Delsarte–Yudin bounds for 92 particles on the sphere S² with the Riesz repulsion 1/r²

N = 92 classical particles lie on the unit sphere in ℝ³, and r is the chord between two. The energy E sums 1/r² over all 4186 pairs, and E₀ is its minimum.

Bounds are rounded outwards (lower ones down, upper ones up). Gaps come from the printed bounds, and shares of the gap are rounded so that they add up.

With t = x·y = 1 − r²/2, a pair has f(t) = 1/(2 − 2t). The zonal polynomials of S² are P₁ = t, P₂ = (3t² − 1)/2, P₃ = (5t³ − 3t)/2, P₄ = (35t⁴ − 30t² + 3)/8, P₅ = (63t⁵ − 70t³ + 15t)/8, P₆ = (231t⁶ − 315t⁴ + 105t² − 5)/16, P₇ = (429t⁷ − 693t⁵ + 315t³ − 35t)/16, … By the addition theorem, each structure factor S_k = 1 + (1/46) Σ_pairs P_k(t) is a sum of squares. For h = Σ c_k P_k,
E = 4232 c₀ − 46 h(1) + Σ_pairs (f − h) + 46 Σ_(k≥1) c_k S_k,
so E₀ ≥ 4232 c₀ − 46 h(1) if h ≤ f and c₁, c₂, … ≥ 0.

Where should h touch f? The uniform moments are ⟨t^j⟩ = 0, 1/3, 0, 1/5, 0, 1/7, 0, 1/9, 0, … If S₁ to S_m vanished, a particle's 91 partners would have Σ t^j = 92⟨t^j⟩ − 1 = −1, 89/3, −1, 87/5, −1, 85/7, −1, 83/9, −1, … up to j = m. Rule m, the Gauss or Radau quadrature for these sums, puts w partners at each root t of a polynomial. As f's derivatives are nonnegative, its Hermite interpolant there is an h ≤ f. Each has c_k ≥ 0, and proves E₀ ≥ 46 Σ w f. The last column is the rule's own 1 + Σ w P_(m+1)(t), which no real configuration can make negative. The table skips some m, and its entries are calculated from the unrounded t and w.
m | polynomial | t (w) | f(t) | lower bound | S_(m+1)
1 | 91t + 1 | −0.011 (91) | 0.4946 | 2070 | −44
2 | (t + 1)(135t − 43) | −1 (22.74), 0.319 (68.26) | 0.2500, 0.7337 | 2565 | −49
3 | 132t² + 3t − 43 | −0.582 (45.47), 0.560 (45.53) | 0.3160, 1.135 | 3038 | −34
4 | (t + 1)(215t² − 80t − 43) | −1 (10.1), −0.298 (46.59), 0.670 (34.31) | 0.2500, 0.3851, 1.517 | 3335 | −36
6 | (t + 1)(350t³ − 135t² − 150t + 27) | −1 (5.68), −0.581 (29.86), 0.166 (35.27), 0.801 (20.2) | 0.2500, 0.3163, 0.5994, 2.508 | 3802 | −29
7 | 665t⁴ + 35t³ − 555t² − 15t + 54 | −0.863 (15.78), −0.349 (29.59), 0.322 (29.61), 0.838 (16.02) | 0.2684, 0.3706, 0.7372, 3.080 | 3973 | −24
12 | degree 7 | −1 (1.83), −0.857 (10.76), −0.549 (17.13), −0.137 (20.12), 0.297 (19.15), 0.669 (14.5), 0.910 (7.51) | 0.2500, 0.2692, 0.3228, 0.4397, 0.7112, 1.509, 5.553 | 4366.8 | −17
16 | degree 9 | −1 (1.04), −0.918 (6.24), …, 0.486 (13.31), 0.744 (10.19), 0.921 (6.01) | 0.2500, 0.2607, …, 0.9726, 1.950, 6.345 | 4422.04 | −2.0
17 | degree 9 | −0.980 (2.44), −0.885 (6.36), …, 0.489 (13.15), 0.744 (10.12), 0.921 (6) | 0.2525, 0.2652, …, 0.9789, 1.956, 6.352 | 4422.34 | 14
At m = 18, the rule has a root outside (−1, 1). Rule 17 has S₁₉ = 11, S₂₀ = −11, S₂₁ = 0.55, S₂₂ = −0.27, S₂₃ = −0.53.

For an explicit h of degree 6, round the nodes to −1, −0.6, −0.6, 0.2, 0.2, 0.8, 0.8 (doubled where h is tangent). Calculated unrounded and shown to 4 decimals, f's divided differences are
order 0: 0.25, 0.3125, 0.3125, 0.625, 0.625, 2.5, 2.5
order 1: 0.1563, 0.1953, 0.3906, 0.7813, 3.125, 12.5
order 2: 0.0977, 0.2441, 0.4883, 3.9063, 15.625
order 3: 0.1221, 0.3052, 2.4414, 19.5313
order 4: 0.1526, 1.5259, 12.207
order 5: 0.7629, 7.6294
order 6: 3.8147
h = 0.25 + 0.1563(t + 1) + 0.0977(t + 1)(t + 0.6) + 0.1221(t + 1)(t + 0.6)² + 0.1526(t + 1)(t + 0.6)²(t − 0.2) + 0.7629(t + 1)(t + 0.6)²(t − 0.2)² + 3.8147(t + 1)(t + 0.6)²(t − 0.2)²(t − 0.8)
= 0.4648 + 0.752t + 0.6287t² − 1.8921t³ − 1.2207t⁴ + 4.5776t⁵ + 3.8147t⁶
= 0.9752 + 1.5785 P₁ + 1.5381 P₂ + 1.2777 P₃ + 0.91 P₄ + 0.5813 P₅ + 0.2642 P₆.
Here f − h = (t + 1)(t + 0.6)²(t − 0.2)²(t − 0.8)² f⁽⁷⁾(ξ)/5040 ≥ 0, h(1) = 7.125 and E₀ ≥ 3799.

Rule 17 violates S₂₀ ≥ 0. Linear programs go further, with h ≤ f proved in interval arithmetic.
degree | k > 17 held at S_k ≈ 0 | nearest shells t (w) with w ≥ 0.01, uncertified | lower bound | next S_k ≤ −0.002 (k ≤ 44) | seconds
20 | 20 | 0.49 (13.07), 0.745 (10.1), 0.921 (6) | 4422.42 | S₂₁ = −9.4 | 0.1
21 | 20, 21 | 0.493 (12.84), 0.745 (10.05), 0.921 (5.99) | 4422.54 | S₂₂ = −8.2 | 0.1
22 | 20, 21, 22 | 0.505 (11.78), 0.747 (9.91), 0.921 (5.97) | 4422.91 | S₂₃ = −5.7 | 0.1
23 | 19, 20, 21, 22, 23 | 0.522 (9.66), 0.748 (9.74), 0.922 (5.96) | 4423.20 | S₂₄ = −7.3 | 0.1
44 | 19, 20, 21, 22, 23, 24, 25, 26, 27, 28, 29, 33, 34, 35, 38, 39, 40, 41, 42, 43, 44 | 0.701 (5.37), 0.773 (5.54), 0.922 (5.84) | 4425.02 | – | 0.3

The best of 1000 numerical descents has, numerically, the point group D2, 23 kinds of site and the Delaunay coordinations 5 (×12), 6 (×80), with t from −1 to 0.933. Its verified energy gives 4425.02 ≤ E₀ ≤ 4431.94. Relative to the upper bound, the gap is 53% at degree 1, 42% at 2, 31% at 3, 25% at 4, 14% at 6, 10% at 7, 1.5% at 12, 0.22% at 16, 0.22% at 17, 0.21% at 20, 0.21% at 21, 0.20% at 22, 0.20% at 23 and 0.16% at 44.

Of the remaining gap of 6.92, Σ (f − h) supplies 50.6% (all shares are uncertified, and from unrounded values). Here the trial's pairs are assigned to the relaxed optimum's nearest shell in t, for the first 7 of 20:
r | partners, relaxed | partners, trial | share of gap
0.394 | 5.84 | 5.87 | 46.9%
0.674 | 5.54 | 5.91 | 2.8%
0.773 | 5.37 | 5.17 | 0.3%
1.002 | 9.90 | 9.17 | 0.1%
1.107 | 0.45 | 2.35 | under 0.1%
1.124 | 4.22 | 3.48 | under 0.1%
1.274 | 5.58 | 4.96 | under 0.1%
The S_k supply 49.4%, with 27.5% from those that the next table leaves out. Forbidding P_k at degree 44 adds the last column to the relative gap. A 0 means zero within the solvers' tolerance.
k | c_k | relaxed S_k | trial S_k | share of gap | loss
1 | 2.39 | 0 | 0 | 0% | 70%
2 | 2.78 | 0 | 0.00012 | 0.2% | 49%
12 | 0.346 | 0 | 0.019 | 4.4% | 1.8%
13 | 0.205 | 0 | 0.031 | 4.3% | 1.1%
15 | 0.0461 | 0 | 0.028 | 0.9% | 0.27%
16 | 0.0130 | 0 | 0.40 | 3.4% | 0.042%
17 | 0 | 3.6 | 5.8 | 0% | 0
18 | 0 | 12 | 6.8 | 0% | 0
19 | 0.00599 | 0 | 0.65 | 2.6% | 0.011%
20 | 0.0135 | 0 | 0.68 | 6.1% | 0.033%

No slack term can exceed the gap, so a ground state has every r ≥ 0.21 (by interval bounds on the last f − h; the trial's least is 0.366) and S₁ ≤ 6.92/(46c₁) ≤ 0.063, or |Σx| ≤ 2.5.